The mixture A₂BC in a three-dimensional trap, with Gaussian forces

Two bosons A of mass 1, one particle B of mass 3 and one particle C of mass 1 move in ℝ³, each with p²/2m + ½mx² (ħ = ω = 1). A pair at distance r has V = 0 for AA, V = −exp(−r²/4) for AB, V = −4 exp(−r²/4) for AC and V = exp(−r²/4) for BC. E is the ground-state energy.

Bounds, including those on the pairs' levels, are rounded outwards (lower ones down, upper ones up); a tiny safety margin can shift even round values. The gap and percentages come from the printed numbers.

The total mass is 2 + 3 + 1 = 6. Post's identity makes H − 3/2 a sum of pair terms ½wp² + ½kr² + V, with k = mm′/6 and w = (m + m′)²/(6mm′). Bazley's projection certifies their levels.
pair | number | k | w | √(wk) | first order | level ≥
AA | 1 | 1/6 | 2/3 | 0.3333 | 0.5000 + 0 | 0.4999
AB | 2 | 1/2 | 8/9 | 0.66667 | 1.0000 − 0.6495 | 0.3229
AC | 2 | 1/6 | 2/3 | 0.3333 | 0.5000 − 2.1773 | −2.3433
BC | 1 | 1/2 | 8/9 | 0.66667 | 1.0000 + 0.6495 | 1.6148
So E ≥ 1.5 + 0.4999 + 2 × 0.3229 − 2 × 2.3433 + 1.6148 = −0.4261.

The internal kinetic energy of A₂ can be reshared, since any normalized mix of pᵢ − P/N, pⱼ − P′/N′ and two species' relative momentum is conjugate to r, with P and P′ their total momenta. A share s from N bosons of total mass M gives like pairs w = 4s/M, and n unlike pairs √w = Σ√(s(N − 1)²/Mn) + √((M + M′)²/6MM′n). A gives 0.13 (was 1/3) to AA, 0.31 (was 1/2) to AB and 0.56 (was 1/6) to AC (0.28 s to optimize).
pair | w, rounded down | √(wk) | first order | level ≥
AA | 0.13 × 2 ≥ 0.26000 | 0.2081666 | 0.3122 + 0 | 0.3122
AB | [√(0.31 × 1/4) + √(25/72)]² ≥ 0.75280 | 0.6135 | 0.9203 − 0.6694 | 0.2232
AC | [√(0.56 × 1/4) + √(3/8)]² ≥ 0.97325 | 0.40275 | 0.6041 − 1.9688 | −2.0353
BC | 8/9 ≥ 0.88888 | 0.66666 | 1.0000 + 0.6495 | 1.6148
Now E ≥ 1.5 + 0.3122 + 2 × 0.2232 − 2 × 2.0353 + 1.6148 = −0.1972.

From above take exp(−½Σar²), with a = 0.21 for AA, 0.6 for AB, 0.52 for AC and 0.42 for BC. A pair has ⟨r²⟩ = (3/2)R and ⟨exp(−r²/4)⟩ = (1 + R/4)^(−3/2), where R is its resistance in a network of conductances a. Modes within A have stiffness 2 × 0.21 + 1 × 0.6 + 1 × 0.52 = 1.54. Energies are rounded up.
pair | R | (3/4)a(1/m + 1/m′) | (3/4)kR | ⟨V⟩ | all such pairs
AA | 2/1.54 ≈ 1.299 | 0.3150 | 0.1624 | 0 | 0.4774
AB | (1/2)/1.54 + 1/1.4992 ≈ 0.9917 | 0.6000 | 0.3719 | −0.7173 | 0.5092
AC | (1/2)/1.54 + 1/1.3511 ≈ 1.06481 | 0.7800 | 0.1332 | −2.8074 | −3.7884
BC | 1/0.9771 ≈ 1.0234 | 0.4200 | 0.3838 | 0.7106 | 1.5144
With the centre of mass, E ≤ 0.2126.

So −0.1972 ≤ E ≤ 0.2126. The gap 0.4098 is 5.3% of the trial state's Σ|⟨V⟩| = 7.76, and resharing closed 36% of Post's. Gaussians of the unrounded widths overshoot the reshared levels by totals of 0.0004 for AA, 0.0014 for AB, 0.0932 for AC and 0.1310 for BC, leaving 0.1838 for the trial state's extra kinetic energy and rounding. Attraction wins, as E is below the free 6. Without the trap this state has internal energy −2.843 or less, so some of the atoms bind by themselves.

Changing only AB gives:
V for AB | A's share to AB | Post | reshared | upper
exp(−r²/4) | 0.14 | 2.157 | 2.509 | 2.947
−0.5 exp(−r²/4) | 0.27 | 0.263 | 0.515 | 0.924
−2 exp(−r²/4) | 0.39 | −1.869 | −1.669 | −1.251